Free energy of the spin-½ Heisenberg ferromagnet on the bilayer trellis lattice at T = 4

The infinite bilayer trellis lattice has sites A, B, C and D in each cell (x,y). The bonds are A–A(1,0), A–B, A–C, A–C(−1,0), A–C(0,−1), B–B(1,0), B–D, B–D(−1,0), B–D(0,−1), C–C(1,0), C–D, D–D(1,0) and their translates, where a bare letter means cell 0. Each site has Pauli matrices σ = (X, Y, Z), and H is the sum of −σᵢ·σⱼ over bonds. Bound f = −T ln tr e^(−H/T) per site.

Bounds are rounded outwards (lower ones down, upper ones up). Gaps and their scale Δ come from the printed numbers, and Δ is rounded up.

Cover the lattice with copies of a tile of N sites. The product of their Gibbs states gives Nf ≤ −T ln tr e^(−H_tile/T) + ⟨cut bonds⟩ (Gibbs–Bogoliubov).

The tile 1 = A, 2 = B, 3 = C, 4 = D has these levels.
total spin 0: 0, 8
total spin 1: 0 (×2), 4
total spin 2: −4
The trace is 5e^(1) + 7 + 3e^(−1) + e^(−2) ≈ 21.8304, and the cut bonds average zero, so f ≤ −3.0833.

These are the bounds from the most compact tiles found, with times that leave out that search.
N | bonds kept | f ≤ | time
4 | 4 of 12 | −3.0833 | <0.01 s
8 | 14 of 24 | −3.3674 | 0.02 s
12 | 24 of 36 | −3.4596 | 1 s

Now order the sites by y, then x, then letter. Give each a shield, a few earlier sites, and let h be its bonds to earlier sites. By strong subadditivity, f is at least the mean over sites of ⟨h⟩ − T[S(site and shield) − S(shield)]. Each term alone is at least −T ln λmax(R), where R is e^(−h/T) traced over the site.
A has the earlier neighbours C(−1,0), A(−1,0), C(0,−1), and R has eigenvalues 2.162 (×4), 2.861 (×4). Its shield then grows by D(−1,0), C(1,−1), B(−1,0).
B has the earlier neighbours A, D(−1,0), B(−1,0), D(0,−1), and R has eigenvalues 2.000 (×2), 2.444 (×9), 3.440 (×5). Its shield then grows by D(1,−1), D(2,−1).
C has the earlier neighbours A, C(−1,0), and R has eigenvalues 2.000, 2.444 (×3). Its shield then grows by B, C(1,−1), D(−1,0), C(2,−1).
D has the earlier neighbours C, B, D(−1,0), and R has eigenvalues 2.162 (×4), 2.861 (×4). Its shield then grows by D(1,−1), D(2,−1), A.
So −ln(2.861 × 3.440 × 2.444 × 2.861) gives f ≥ −4.24. The Markov entropy decomposition instead minimizes that mean over density matrices that agree wherever their images under H's symmetries overlap, with shields grown to k sites. Its gap to the best tiling's f ≤ −3.4596 is given relative to Δ = 1.14, the most that the best lower bound lets f lie below −T ln 2.
k | unknown averages | f ≥ | gap/Δ | time
2 | 29 | −4.1613 | 62% | 0.3 s
3 | 32 | −4.0988 | 56% | 0.2 s
4 | 71 | −4.0314 | 50% | 0.5 s
5 | 314 | −3.9336 | 42% | 2 s
6 | 1184 | −3.9115 | 40% | 26 s

These are some uncertified averages in the density matrices that attain those bounds.
average | k = 2 | k = 3 | k = 6
⟨XX⟩ on A, A(1,0) | 0.260 | 0.265 | 0.242
⟨XX⟩ on A, B | 0.277 | 0.259 | 0.235
⟨XX⟩ on A, C | 0.275 | 0.264 | 0.253
⟨XX⟩ on A, C(0,−1) | 0.277 | 0.275 | 0.230
⟨ZZ⟩ on C(−1,0), C(0,−1) | 0.323 | 0.310 | 0.161
⟨ZZ⟩ on A(−1,0), C(0,−1) | 0.314 | 0.322 | 0.176
⟨ZZ⟩ on A, D(−1,0) | 0.323 | 0.233 | 0.184
⟨ZZ⟩ on A, B(−1,0) | 0.314 | 0.330 | 0.180
⟨ZZ⟩ on A, D(0,−1) | 0.333 | 0.307 | 0.332

With translations as the only lattice symmetry, k = 4 gives −4.0520. For comparison, the high-temperature series −T ln 2 − (9/2)T⁻¹ + (21/2)T⁻³ is no bound. It is set beside the bounds on f here.
T | k = 4 ≥ | tiles ≤ | series
16 | −11.432 | −11.276 | −11.369
8 | −6.217 | −5.911 | −6.087
4 | −4.032 | −3.459 | −3.734
2 | −3.379 | −2.523 | −2.324
1 | −3.183 | −2.222 | 5.307